Stretching zero-point energy of FNCl

Consider the 2 bonds of FNCl, leaving out all other motion: 1 is N–F (1.371 Å, a = 2.16 Å⁻¹); 2 is N–Cl (1.704 Å, a = 1.79 Å⁻¹). With Δrᵢ a bond's extension and aᵢ its Morse parameter, let xᵢ = aᵢΔrᵢ ∈ ℝ, pᵢ = −i∂/∂xᵢ and yᵢ = 1 − exp(−xᵢ). Wilson's kinetic matrix and B3LYP/def2-TZVPP force constants, rounded and without couplings under 0.4%, give symmetric matrices g and f. In cm⁻¹, H = p·gp + y·fy, with

p·gp = 9.76p₁² + 5.4p₂² − 2.7p₁p₂,
y·fy = 24500y₁² + 22700y₂² + 13000y₁y₂.

Bound its lowest eigenvalue E. All claims are about this model, not about experiment.

Bounds, including any figure marked "at least" or "at most", are rounded outwards (lower ones down, upper ones up); within lower bounds, ε and d·η/2 are rounded up, and the bonds' energies down, while the full N is shrunk slightly. The percentages below come from the printed numbers.

Uncoupled, each bond would be a Morse oscillator with energy √(gᵢᵢfᵢᵢ) − gᵢᵢ/4, in all 486.559 + 348.764 = 835.323. Since |2gᵢⱼpᵢpⱼ| ≤ ε(gᵢᵢpᵢ² + gⱼⱼpⱼ²) for ε = |gᵢⱼ|/√(gᵢᵢgⱼⱼ), and likewise for f, paying for the cross terms leaves the shares (0.814, 0.814) of the gᵢᵢ and (0.724, 0.724) of the fᵢᵢ. So E ≥ 373.4 + 267.67 = 641.07, and with one quantum in bond 2 the next level is at least 1169.83.

Completing a square with any vector field F(x) gives p·gp ≥ div F − F·g⁻¹F. Take F = N(y − η) for a matrix N with diagonal d, so that div F = Σdᵢ(1 − yᵢ), and put η = f⁻¹d/2. What remains is a quadratic form, and

E ≥ tr N − d·η/2 whenever f − Nᵀg⁻¹N ⪰ 0.

For N = diag(456.5, 321.7) that matrix has the pivots 2380, 4.64, and E ≥ 778.2 − 2.61. The choice N = √(gf) makes the matrix vanish. Its trace is half the sum of the harmonic frequencies 673.0, 961.1, which before their rounding is at least 817.041. It has d = (479.84, 337.20) and η = (0.00847, 0.00500), whose unrounded values give d·η/2 ≤ 2.875. A rounded version that passes the test exactly is N = [479.83, 40.14; 2.48, 337.2], which gives 814.155.

From above, take the product of exp(−bᵢ(1 − mᵢ)xᵢ + bᵢyᵢ), with b = (50.1, 64.84) and means ⟨y⟩ = m = (0.00859, 0.00525). Its energy is 416.54 (kinetic) + 416.54 (variances) + 3.02 (m·fm). Ritz's method multiplies it by polynomials in y. Each distance below is to the best opposite bound, 814.24891 or 814.24949, relative to the anharmonic correction 2.875.

method | bound | distance | time
N diagonal | ≥ 775.59 | 1340% | 20 ms
N full (4 entries) | ≥ 814.166 | 2.9% | 2 ms
degree 0 (1 function) | ≤ 836.1 | 760% | 10 ms
degree 2 (6 functions) | ≤ 814.97 | 25% | 10 ms
degree 4 (15 functions) | ≤ 814.280 | 1.1% | 10 ms
degree 6 (28 functions) | ≤ 814.2506 | 0.059% | 10 ms
degree 8 (45 functions) | ≤ 814.24949 | 0.020% | 20 ms

Temple's inequality, with the variance 0.2026 at degree 8 and the next level's bound 1169.83, gives E ≥ 814.24891. That beats the full N. So 814.24891 ≤ E ≤ 814.24949 for FNCl, and the uncoupled value is too high by at least 21.

Relative to the diagonal, bonds 1 and 2 are coupled by −0.186 in g and 0.276 in f, and their y's have correlation −0.227 in the Ritz state. Ignoring it costs at most 39 from below (N diagonal) and at most 22 from above (a product).

Gaps and ratios use the printed bounds unless stated. Intermediate decimals and uncertified values are each rounded from full precision. The final lower bound is from Temple's inequality. The rounded N that is printed proves less.